Choosing operators to bound an observable: one N–N π bond and two lone pairs of triazene with its N1–N2–N3–H6 dihedral at 0°

Triazene (H₃N₃, SMILES NN=N, with its heavy atoms numbered from the left), with its N1–N2–N3–H6 dihedral at 0°. Bond lengths in Å: N2–N3 1.22. We keep 6 electrons in 4 localized RHF/def2-SVP orbitals, and freeze the other 18. Filled in the mean field: 1 = π(N2–N3), 2 = p(N1), 3 = sp(N3). Empty: 4 = π*(N2–N3).

Let a_p and b_p remove an up and a down electron from orbital p, and E_pq = a_p†a_q + b_p†b_q. Then H = Σ h_pq E_pq + ½ Σ (pq|rs) (E_pq E_rs − δ_qr E_ps) is defined by these rounded integrals, with h_pq = h_qp and (pq|rs) = (qp|rs) = (rs|pq). Any others are set to zero. That can drop small repulsion integrals, apart from their mean field, which we add to h. With that and the rounding, this H is only a model of the active space. Energies are in millihartree.
h11 = −2576, h22 = −2105, h33 = −2705, h44 = −2193, h12 = −51, h14 = 156, h24 = −125
(11|11) = 543, (11|22) = 293, (11|33) = 493, (11|44) = 528, (22|22) = 613, (22|33) = 221, (22|44) = 352, (33|33) = 762, (33|44) = 461, (44|44) = 559
(12|12) = 14, (13|13) = 38, (14|14) = 159, (23|23) = 3, (24|24) = 53, (34|34) = 38
(11|12) = −2, (11|14) = −19, (11|24) = 69, (22|12) = 15, (22|14) = 58, (22|24) = −93, (33|12) = −37, (33|14) = −144, (33|24) = 67, (44|12) = 12, (44|14) = 33, (44|24) = 58
(12|14) = 43, (12|24) = 2, (13|23) = −10, (13|34) = −36, (14|24) = −5, (23|34) = 10

E₀ is the lowest energy of this finite-basis H for 6 electrons with total spin 0. ⟨H⟩ is linear in the moments γ_pq = ⟨E_pq⟩ and Γ(pq|rs) = ⟨E_pq E_rs⟩ − δ_qr γ_ps, the spin-free one- and two-electron reduced density matrices (RDMs). As H is real, we can take the state to be real, with γ_pq = γ_qp and Γ(pq|rs) = Γ(rs|pq) = Γ(qp|sr). Minimizing ⟨H⟩ over all values of the moments that meet a chosen set of necessary conditions is a semidefinite program, and gives a lower bound (the variational 2-RDM method, or bootstrap).

Our operators are the excitations E_pq, the triplet excitations M_pq = √6 b_p†a_q, the singlet pairs S_pq = b_q a_p + b_p a_q, the triplet pairs T_pq = √6 a_q a_p, the hole pairs S† and T†, and c_p = √2 a_p and c†. The square roots only clear fractions. Averaging a state over all directions of its spin leaves γ and Γ unchanged, so we always do so, for trial states too. Then γ and Γ determine the averages of our operators' products. Normal ordering gives
⟨E_pq†E_rs⟩ = δ_pr γ_qs + Γ(qp|rs)
⟨M_pq†M_rs⟩ = 3δ_pr γ_qs − Γ(qp|rs) − 2Γ(qs|rp)
⟨S_pq†S_rs⟩ = Γ(pr|qs) + Γ(ps|qr)
⟨T_pq†T_rs⟩ = Γ(pr|qs) − Γ(ps|qr)
For holes, add 2δ_pq w_rs + 2δ_rs w_pq − δ_ps w_rq − δ_rq w_ps to each Γ(pq|rs), where w = δ − γ.

The N-representability conditions that we impose are:
- Sum rules, two for the number of electrons and one for the total spin: Σ γ_pp = 6, Σ_r Γ(pq|rr) = 5γ_pq and Σ_r Γ(pr|rq) = −γ_pq.
- Box bounds: 0 ≤ γ_pp ≤ 2, 0 ≤ Γ(pp|qq) ≤ 4, and any other γ is within ±1 and Γ within ±2.
- ⟨A†A⟩ ≥ 0 for each single operator A above.
- The square O†O has ⟨O†O⟩ ≥ 0 for every real combination O of the operators in a chosen basis, so that their moment matrix ⟨A†B⟩ is positive semidefinite. It has a block for each type of operator, and the constant 1 counts as type E. Complete blocks give the P (S, T), Q (S†, T†) and G (E, M) conditions. With only two holes, Q alone would already be exact.

This H is small enough to diagonalize, so we do that first. To make a trial state, we take the main kets of the exact lowest state, and optimize and round their amplitudes. This trial state, which we don't normalize, gives an upper bound. In its kets, pq creates the singlet pair a_p†b_q† + a_q†b_p†, and pp creates a_p†b_p†.
ψ = 100|11 22 33⟩ − 19|22 33 44⟩ − 4|11 33 44⟩ − 3|11 22 44⟩ − 3|12 33 44⟩ + 2|14 22 33⟩
Its energy is U ≈ −8970.250, and its correlation energy, counted from its first ket, is 34. The orbitals hold 1.93, 2.00, 2.00 and 0.08 electrons, each rounded separately. By the gap we mean U minus the lower bound, and by a gain or loss a rise or fall of the lower bound. We also solve with complete blocks beforehand, and use that bound and E₀ to judge our progress and decide when to stop.

We want to bound X = γ44 in the lowest state with this number and spin. It is the number of electrons in orbital 4, and is 0.0784 in ψ. That lowest state has ⟨H⟩ ≤ U, so we add that to the conditions, and find the least and the greatest X that they allow. We start from an empty basis, and add 16 operators by a greedy search for the energy's bound. That gives this basis:
Block E: E13, E23, E31, E34, E43
Block M: all but M13, M23, M31, M32, M33, M34 and M43
Block T†: T12†, T24†

We first find the interval that complete blocks allow, so that we can stop if ours gets nearly as narrow. At each step we look for single operators or groups of up to three that would rule out the solution at either end, and shortlist them by cheap estimates that use ψ. We try each candidate by solving for both ends again, and keep the one that narrows the interval most per operator. Those that we show or work through are picked afterwards: the winner, the best for each end and for the energy, and a sample that favours the better ones. We give each with the lowest eigenvalue that its block would have at each end's solution, and with what it would gain for the energy's own lower bound. The ends are rounded outwards, and their rises and falls follow from the rounded ends. Choices are made before rounding, and ties or very near ties are broken arbitrarily. Gains, losses and computed bounds follow from the rounded gaps, so a very small gain or loss shows as zero. Moments, matrix entries, weights and other diagnostics are each rounded from unrounded values, so they can disagree in the last digits, or show as zero when small. Numbers are computed in floating point unless they are called proved. Proved bounds are also rounded outwards, and the proof rounds U up. By the minimizer we mean the optimal moments, taken near their analytic centre if they aren't unique.

Step 1. Now 0.018 ≤ X ≤ 1.415, and the gap is 48.2. We try 8 candidates, and show 5.
The solution with the greatest X has γ44 = 1.41 (0.08 in ψ) and Γ(11|22) = 2.32 (3.85 in ψ). For A = T12† and B = T14†,
⟨A†A⟩ = 6 − 3γ11 − 3γ22 + Γ(11|22) − Γ(12|21) = 0
⟨A†B⟩ = −3γ24 + Γ(11|24) − Γ(12|41) = 0.92, ⟨B†B⟩ = 6 − 3γ11 − 3γ44 + Γ(11|44) − Γ(14|41) = 0
So O = A − B has ⟨O†O⟩ = −1.8, against 0 in ψ.
add | eigenvalue at the least X | at the greatest | rise of the least X | fall of the greatest | gain for the energy
E32 | −2.0 | −1.4 | 0.013 | 0.025 | 16.1
S22†, S24† | −0.0022 | −1.0 | 0.001 | 0.438 | 22.4
S22†, S44† | −0.0054 | −0.78 | 0.002 | 0.340 | 10.6
S33†, S44† | −0.0076 | −1.1 | 0.003 | 0.010 | 1.9
T14† | −0.010 | −1.1 | 0.002 | 0.604 | 28.1
We keep T14†, which puts a triplet pair into π(N2–N3) and π*(N2–N3).

Step 2. Now 0.020 ≤ X ≤ 0.811, and the gap is 20.06. We try 7 candidates.
The solution with the greatest X has Γ(23|23) = −2 (0.00 in ψ; coefficient 3 in ⟨H⟩), γ22 = 1.76, γ33 = 1.76 and Γ(23|32) = −1.45. For O = E23 + E32,
⟨O†O⟩ = [γ33 + Γ(23|32)] + [γ22 + Γ(23|32)] + 2Γ(23|23) = 0.31 + 0.31 − 4.00 = −3.38, against 0.01 in ψ.
add | at the least | at the greatest | rise | fall | energy
E32 | −2.0 | −1.7 | 0.016 | 0.210 | 7.44
M23, M32 | −6.0 | −5.5 | 0.015 | 0.115 | 5.89
M34, M43 | −0.013 | −0.68 | 0.002 | 0.022 | 1.09
S13†, S34† | −0.00012 | −0.35 | 0.000 | 0.367 | 2.07
S22†, S24† | −0.00093 | −0.44 | 0.000 | 0.408 | 4.03
S22†, S33† | −4.0 | −4.0 | 0.015 | 0.124 | 6.00
S33†, S44† | −0.010 | −0.58 | 0.003 | 0.047 | 5.07
We keep E32, which moves an electron from p(N1) to sp(N3).

Step 3. Now 0.036 ≤ X ≤ 0.601, and the gap is 12.62. We try 14 candidates, and show 7.
The solution with the greatest X has Γ(22|22) = 1.68 (1.99 in ψ), Γ(22|24) = 0.15 (0.00 in ψ; coefficient −186 in ⟨H⟩), γ44 = 0.60 (0.08 in ψ), γ22 = 1.84, γ24 = 0.01, Γ(22|44) = 0.88 and Γ(24|42) = −0.44. For O = S22† − S24†,
⟨O†O⟩ = [4 − 4γ22 + 2Γ(22|22)] + [2 − γ22 − γ44 + Γ(22|44) + Γ(24|42)] − 2[2Γ(22|24) − 2γ24] = 0.00 + 0.00 − 0.56 = −0.56, against 0.006 in ψ.
add | at the least | at the greatest | rise | fall | energy
M34, M43 | −0.025 | −0.59 | 0.004 | 0.030 | 0.97
S12†, S14† | −0.0012 | −0.12 | 0.000 | 0.232 | 3.12
S13†, S34† | −0.00019 | −0.24 | 0.000 | 0.241 | 1.38
S14†, S24† | −0.0038 | −0.16 | 0.001 | 0.222 | 2.94
S14†, S44† | −0.0015 | −0.11 | 0.001 | 0.108 | 1.90
S22†, S24† | −0.0025 | −0.29 | 0.000 | 0.278 | 2.90
S22†, S33†, S44† | −0.037 | −1.0 | 0.015 | 0.242 | 8.34
We keep S22† and S24†.

Step 4. Now 0.036 ≤ X ≤ 0.323, and the gap is 9.72. We try 11 candidates, and show 9.
The solution with the least X has Γ(34|34) = −0.14 (−0.06 in ψ; coefficient 38 in ⟨H⟩), Γ(23|23) = −0.005 (0.002 in ψ; coefficient 3 in ⟨H⟩), Γ(33|33) = 1.989 (1.998 in ψ), γ22 = 1.996, γ33 = 1.994, γ44 = 0.04, Γ(22|22) = 1.992, Γ(24|24) = −0.08 and Γ(44|44) = 0.03. For O = S33† + 0.8 S22† + 0.1 S44†,
⟨O†O⟩ = [4 − 4γ33 + 2Γ(33|33)] + 0.64[4 − 4γ22 + 2Γ(22|22)] + 0.01[4 − 4γ44 + 2Γ(44|44)] + 3.2Γ(23|23) + 0.4Γ(34|34) + 0.32Γ(24|24) = 0.002 + 0.000 + 0.039 − 0.016 − 0.056 − 0.026 = −0.057, against 0.0055 in ψ.
add | at the least | at the greatest | rise | fall | energy
E14, E24, E41 | −0.0032 | −0.036 | 0.001 | 0.037 | 1.65
M34, M43 | −0.025 | −0.42 | 0.005 | 0.030 | 2.16
S11† | −0.00062 | −0.021 | 0.000 | 0.012 | 0.24
S11†, S33†, S44† | −0.081 | −0.81 | 0.028 | 0.197 | 9.00
S11†, S44† | −0.028 | −0.19 | 0.006 | 0.095 | 4.36
S14† | −0.0041 | −0.072 | 0.001 | 0.065 | 2.10
S33† | −0.011 | −0.14 | 0.000 | 0.001 | 0.06
S33†, S44† | −0.036 | −0.47 | 0.019 | 0.163 | 7.72
S44† | −0.0074 | −0.062 | 0.004 | 0.068 | 3.06
We keep S33† and S44†.

Step 5. Now 0.0551 ≤ X ≤ 0.1595, and the gap is 1.995. We try 10 candidates, and show 6.
The solution with the greatest X has Γ(33|44) = 0.284 (0.15 in ψ), Γ(13|43) = 0.068 (0.00 in ψ; coefficient −72 in ⟨H⟩), γ33 = 1.97, γ44 = 0.159, Γ(11|33) = 3.71, Γ(13|31) = −1.84 and Γ(34|43) = −0.115. For O = M34 + 0.5 M13,
⟨O†O⟩ = [3γ44 − 2Γ(33|44) − Γ(34|43)] + 0.25[3γ33 − 2Γ(11|33) − Γ(13|31)] − 3Γ(13|43) = 0.024 + 0.083 − 0.204 = −0.097, against 0.056 in ψ.
add | at the least | at the greatest | rise | fall | energy
M13, M23, M31 | −0.0020 | −0.031 | 0.0001 | 0.0040 | 0.038
M13, M31, M34 | 0 | −0.11 | 0.0000 | 0.0134 | 0.129
M13, M34 | 0 | −0.072 | 0.0000 | 0.0106 | 0.117
M23, M31 | −0.0010 | 0 | 0.0001 | 0.0000 | 0.000
S11† | −0.031 | −0.048 | 0.0091 | 0.0335 | 1.279
S14† | −0.019 | −0.14 | 0.0024 | 0.0404 | 0.862
We keep S14†, which puts a singlet pair into π(N2–N3) and π*(N2–N3).

Step 6. Now 0.0575 ≤ X ≤ 0.1191, and the gap is 1.133. We try 4 candidates.
The solution with the greatest X has Γ(13|13) = −0.020 (0.011 in ψ; coefficient 38 in ⟨H⟩), Γ(14|14) = −0.44 (−0.36 in ψ; coefficient 159 in ⟨H⟩), Γ(11|11) = 1.887 (1.93 in ψ), γ11 = 1.893, γ33 = 1.995, γ44 = 0.12, Γ(33|33) = 1.994, Γ(34|34) = −0.09 and Γ(44|44) = 0.12. For O = S11† + S33† + 0.3 S44†,
⟨O†O⟩ = [4 − 4γ11 + 2Γ(11|11)] + [4 − 4γ33 + 2Γ(33|33)] + 0.09[4 − 4γ44 + 2Γ(44|44)] + 4Γ(13|13) + 1.2Γ(14|14) + 1.2Γ(34|34) = 0.202 + 0.008 + 0.338 − 0.080 − 0.528 − 0.108 = −0.168, against 0.025 in ψ.
add | at the least | at the greatest | rise | fall | energy
M13, M23, M32 | −0.0010 | −0.0036 | 0.0007 | 0.0022 | 0.093
M23, M31, M32 | −0.0022 | −0.0057 | 0.0007 | 0.0025 | 0.110
S11† | −0.046 | −0.083 | 0.0143 | 0.0279 | 1.012
S12† | −0.0060 | −0.016 | 0.0062 | 0.0171 | 0.663
We keep S11†, which puts a singlet pair into π(N2–N3).

We have added 8 operators. We stop here, because little is left to gain in this way. A greedy search for the energy's bound, in which we allow larger groups, would have added E32, S11†, S14†, S22†, S33†, S44† and T14† instead.
basis | least X | greatest X | energy's gap
chosen for X | 0.0718 | 0.0912 | 0.121
chosen for the energy | 0.0718 | 0.0912 | 0.121
complete | 0.0718 | 0.0912 | 0.121

For a proof, we bound H + fX from below with our basis, where 1/|f| is about the multiplier of the energy condition at each end. The certificates, rounded to rational numbers and verified in exact arithmetic, prove that in every state with this number and spin:
⟨H⟩ + 27X ≥ −8968.3107, so ⟨H⟩ ≤ −8970.2498 gives X ≥ 0.0718.
⟨H⟩ − 24X ≥ −8972.4377, so ⟨H⟩ ≤ −8970.2498 gives X ≤ 0.0912.
So we have proved 0.0718 ≤ X ≤ 0.0912 in the lowest state of this H with this number and spin. The exact state from our earlier diagonalization has X ≈ 0.0812.